Weighted cluster bounds for the extended Hubbard model on a branched chain with three sites per cell at n = 1

Spin-½ electrons move on an infinite one-dimensional lattice with sites A, B and C in each cell. Each cell's bonds, with the far end's cell offset in brackets, are of two types:
  α: A–C, B–C
  β: C–C(1)
Coordination numbers are 1 for A and B, and 4 for C.

  H = Σ_bonds [−t T_ij + V q_i q_j] + Σ_sites (U/2) q_i²,

with T_ij = Σ_σ (c†_iσ c_jσ + h.c.) and q_i = n_i − 1. Here t = 1, V = 1.5 and U = 3. There is n = 1 electron per site, and e is the ground-state energy per site. How well do clusters of 2 to 8 sites bound e from below?

Bounds are rounded outwards (lower ones down, upper ones up), and levels are rounded down unless marked “about”. Unless stated otherwise, gaps and percentages come from the printed numbers.

Single bonds. Sharing each site's terms equally among its bonds writes H as a sum of two-site operators h.
  α, 2 per cell (1 = A, 2 = C): h = −T_12 + 1.5 q_1 q_2 + 1.5 q_1² + 0.375 q_2². Its covalent and even ionic singlets form [[0, −2], [−2, 0.375]]. With N = 0 to 4 electrons the lowest levels are 3.375, 0.9375 − 0.0625√337 ≥ −0.2099, 0.1875 − 0.0625√1033 ≥ −1.8213, 0.9375 − 0.0625√337 ≥ −0.2099 and 3.375.
  β, 1 per cell (1 = C, 2 = C): h = −T_12 + 1.5 q_1 q_2 + 0.375(q_1² + q_2²). Its covalent and even ionic singlets form [[0, −2], [−2, −0.75]]. The levels are 2.25, −0.625, −0.375 − 0.125√265 ≥ −2.4099, −0.625 and 2.25.
The minima add, so e ≥ [2 × (−1.8213) − 2.4099]/3 = −2.0175.

Upper bounds come from trial states. Uncorrelated sites, filled at random so as to minimize just the on-site terms, have energy 0. A Hartree–Fock state in a doubled cell (local spins up to 0.36, hardly any net spin) gives e ≤ −0.7173. Matrix-product states of bond dimension 16, 40 and 100 give e ≤ −0.7630, −0.7660 and −0.7664. A gap is the distance from a lower bound to −0.7664, relative to the energy 0.7664 gained over the uncorrelated sites.

Anderson's clusters. Averaging a ground state over the lattice's symmetries keeps its energy and gives equivalent terms equal means. The equivalent sites are A ~ B. So if a cluster operator h has the same total coefficient, for each type of term, as one cell of H, then 3e = ⟨h⟩, which is at least the lowest level λ of h over all sectors of particle number and Sᶻ. Particle–hole symmetry makes a chemical potential unnecessary. A cluster's means refer to the lowest state of h, or to a mixture if there are several. The table gives the lower bound on e when each total is shared equally, and when the shares are optimized. Sites are named by position, so B1 is site B of cell 1.
row | sites | shape | bonds | largest sector | equal weights | optimized | gap | seconds
(a) | A0 C0 C1 | path | 1α 1β | 9 | −1.3354 | −1.2635 | 65% | <0.1
(b) | A0 B0 C0 C1 | star | 2α 1β | 36 | −0.9929 | −0.9458 | 23% | <0.1
(c) | A0 B0 C0 A1 C1 | tree | 3α 1β | 100 | −1.0217 | −0.9452 | 23% | 0.1
(d) | C0 A1 B1 C1 C2 | star | 2α 2β | 100 | −0.8969 | −0.7917 | 3.3% | <0.1
(e) | A0 B0 C0 A1 B1 C1 | tree | 4α 1β | 400 | −0.9296 | −0.9296 | 21% | <0.1
(f) | A0 C0 A1 B1 C1 C2 | tree | 3α 2β | 400 | −0.9989 | −0.7900 | 3.1% | 0.5
(g) | A0 B0 C0 A1 B1 C1 C2 | tree | 4α 2β | 1225 | −0.8853 | −0.7853 | 2.5% | 1
(h) | A0 B0 C0 A1 B1 C1 A2 C2 | tree | 5α 2β | 4900 | −0.9037 | −0.7851 | 2.4% | 6
(i) | C0 A1 B1 C1 A2 B2 C2 C3 | tree | 4α 3β | 4900 | −0.8719 | −0.7800 | 1.8% | 4
With equal weights (c), (e), (f) and (h) each lose to some smaller cluster. Optimized, (d) with 5 sites beats every equal-weight row.

Number the sites as listed, from 1. Row (a) has bonds α 12, β 23. Its optimized weights round to
  h = −2 T_12 − T_23 + 3 q_1² + 1.42 q_2² + 0.08 q_3² + 3 q_1 q_2 + 1.5 q_2 q_3.
With 0, 1, 2, … electrons the lowest levels are about 9.00, 0.96, −3.791, −3.790, −3.791, 0.96, 9.00. The proved minimum gives e ≥ −3.7913/3 ≥ −1.2638. A separate certificate, not shown, has less rounded coefficients, and its own minimum over all particle numbers gives −1.2635.

Row (d) has bonds α 24 34, β 14 45. Its optimized weights round to
  h = −2(T_24 + T_34)/2 − (T_14 + T_45)/2 + 3(q_2² + q_3²)/2 + 0.15(q_1² + q_5²)/2 + 1.35 q_4² + 3(q_2 q_4 + q_3 q_4)/2 + 1.5(q_1 q_4 + q_4 q_5)/2.
The levels are about 9.00, 2.49, −1.77, −2.373, −2.375, −2.375, −2.375, −2.373, −1.77, 2.49, 9.00. The proved minimum gives e ≥ −2.3752/3 ≥ −0.7918. A separate certificate with less rounded coefficients gives −0.7917.

Row (f) has bonds α 12 35 45, β 25 56. Its optimized weights round to
  h = −0.03 T_12 − 1.97(T_35 + T_45)/2 − 0.51 T_25 − 0.49 T_56 + 0.06 q_1² + 2.94(q_3² + q_4²)/2 + 0.06 q_2² + 1.37 q_5² + 0.07 q_6² − 0.01 q_1 q_2 + 3.01(q_3 q_5 + q_4 q_5)/2 + 0.76 q_2 q_5 + 0.74 q_5 q_6.
The levels are about 9.00, 2.48, −1.75, −2.32, −2.373, −2.370, −2.370, −2.370, −2.373, −2.32, −1.75, 2.48, 9.00. The proved minimum gives e ≥ −2.3733/3 = −0.7911. A separate certificate with less rounded coefficients gives −0.7900.

Row (i) has bonds α 24 34 57 67, β 14 47 78. In its certificate, h is the sum over rows of the coefficient times the average of the operators.
operators | equal share | mean at equal shares (uncertified) | optimized coefficient, rounded
T_ij on β bonds, total −1:
  T_14, T_78 | 2/3 | 0.80 | −0.49
  T_47 | 1/3 | 0.39 | −0.51
q_i² on C, total 1.5:
  q_1², q_8² | 1/2 | 0.12 | 0.03
  q_4², q_7² | 1/2 | 0.48 | 1.47
q_i q_j on β bonds, total 1.5:
  q_1 q_4, q_7 q_8 | 2/3 | −0.09 | 0.69
  q_4 q_7 | 1/3 | −0.08 | 0.81
The terms that leave no choice add −2(T_24 + T_34 + T_57 + T_67)/4 + 3(q_2² + q_3² + q_5² + q_6²)/4 + 3(q_2 q_4 + q_3 q_4 + q_5 q_7 + q_6 q_7)/4.
The levels are about 9.00, 4.89, 1.72, −0.08, −1.49, −1.90, −2.294, −2.321, −2.340, −2.321, −2.294, −1.90, −1.49, −0.08, 1.72, 4.89, 9.00. The proved minimum gives e ≥ −2.3400/3 = −0.7800. Equal weights let ⟨T_14⟩ exceed ⟨T_47⟩ by 0.41, and the optimum brings both to about 0.64.

Reweighting (i) gains 0.0919, or 87% of its gap at equal weights. By the unrounded bounds of separate runs, reweighting only q_i² gives 77% of that gain, only T_ij gives 13% and only q_i q_j gives under 1%. Reweighting all but q_i² gives 17%, all but T_ij gives 89% and all but q_i q_j gives 98%.

The gap 0.0136 of (i) splits among the terms of H by the difference of their uncertified means:
term | coefficient per site | mean in the bound | in the best trial state | part of the gap
T_ij on α bonds | −2/3 | 1.15262 | 1.18999 | −0.02491
T_ij on β bonds | −1/3 | 0.63938 | 0.55593 | 0.02782
q_i² on A and B | 1 | 0.21405 | 0.22143 | 0.00738
q_i² on C | 0.5 | 0.44439 | 0.43625 | −0.00407
q_i q_j on α bonds | 1 | −0.16744 | −0.17430 | −0.00686
q_i q_j on β bonds | 0.5 | −0.13441 | −0.10609 | 0.01416
These approximate parts add up to 0.01352.

Result: −0.7800 ≤ e ≤ −0.7664, a gap of 1.8%. The lower bound comes from row (i), as worked above. The best mean-field energy found, −0.7173, is too high by 0.0491 to 0.0627.